Squares of differential operators for a position-dependent mass

(a) On the line, with p = −i d/dx, let H = (1/2)px²p + p² + 3x⁴ − 2x². Enclose E₀, the infimum of ⟨H⟩.
(b) As in (a), with H = 4px²p + p² + 3x⁴ − 2x².

Bounds are rounded outwards (lower ones down, upper ones up). Gaps and percentages come from the rounded numbers as printed.

(a) H is real, so take ψ real. Products are reduced by parts: ∫fψψ′ = −½∫f′ψ².

The squares
  3‖x²ψ − (1/2)ψ‖² = ⟨3x⁴ − 3x² + 3/4⟩
  (1/2)‖xψ′‖² = ⟨(1/2)px²p⟩
  ‖ψ′ + xψ‖² = ⟨p² + x² − 1⟩
add up to ⟨H − 1/4⟩, so E₀ ≥ 1/4 = 0.25.

Mixing xψ′ into the squares does better:
  3‖x²ψ + (2/5)xψ′ − (3/25)ψ‖² = ⟨(12/25)px²p + 3x⁴ − (108/25)x² + 117/625⟩
  (1/50)‖xψ′ + (1/5)ψ‖² = ⟨(1/50)px²p − 2/625⟩
  ‖ψ′ + (38/25)xψ‖² = ⟨p² + (1444/625)x² − 38/25⟩
  (6/625)‖xψ‖² = ⟨(6/625)x²⟩
These add up to ⟨H − 167/125⟩, so E₀ ≥ 167/125 = 1.336.

The state e^(−5x²/6) has ⟨px²p⟩ = 3/4, ⟨p²⟩ = 5/6, ⟨x⁴⟩ = 27/100 and ⟨x²⟩ = 3/10, so E₀ ≤ 3/8 + 5/6 + 81/100 − 3/5 = 851/600 < 1.419.

So 1.336 ≤ E₀ ≤ 1.419, a gap of 5.6% of the height above the least value of H's Weyl symbol (1.48). Numerically (uncertified) E₀ ≈ 1.4010. On the same scale the lower bounds 0.250 and 1.336 miss it by 78% and 4.4%, and the upper by 1.2%.

(b) The squares
  3‖x²ψ − (1/2)ψ‖² = ⟨3x⁴ − 3x² + 3/4⟩
  4‖xψ′‖² = ⟨4px²p⟩
  ‖ψ′ + xψ‖² = ⟨p² + x² − 1⟩
add up to ⟨H − 1/4⟩, so E₀ ≥ 1/4 = 0.25.

Mixing xψ′ into the squares does better:
  3‖x²ψ + (17/15)xψ′ + (2/5)ψ‖² = ⟨(289/75)px²p + 3x⁴ − (39/5)x² − 22/25⟩
  (11/75)‖xψ′ + (3/11)ψ‖² = ⟨(11/75)px²p − 8/275⟩
  ‖ψ′ + (12/5)xψ‖² = ⟨p² + (144/25)x² − 12/5⟩
  (1/25)‖xψ‖² = ⟨(1/25)x²⟩
These add up to ⟨H − 182/55⟩, so E₀ ≥ 182/55 > 3.30.

The state e^(−x²) has ⟨px²p⟩ = 3/4, ⟨p²⟩ = 1, ⟨x⁴⟩ = 3/16 and ⟨x²⟩ = 1/4, so E₀ ≤ 3 + 1 + 9/16 − 1/2 = 65/16 < 4.07.

So 3.30 ≤ E₀ ≤ 4.07, a gap of 36% of the height above the least value of H's Weyl symbol (2.12). Numerically (uncertified) E₀ ≈ 3.782. On the same scale the lower bounds 0.25 and 3.30 miss it by 167% and 23%, and the upper by 14%.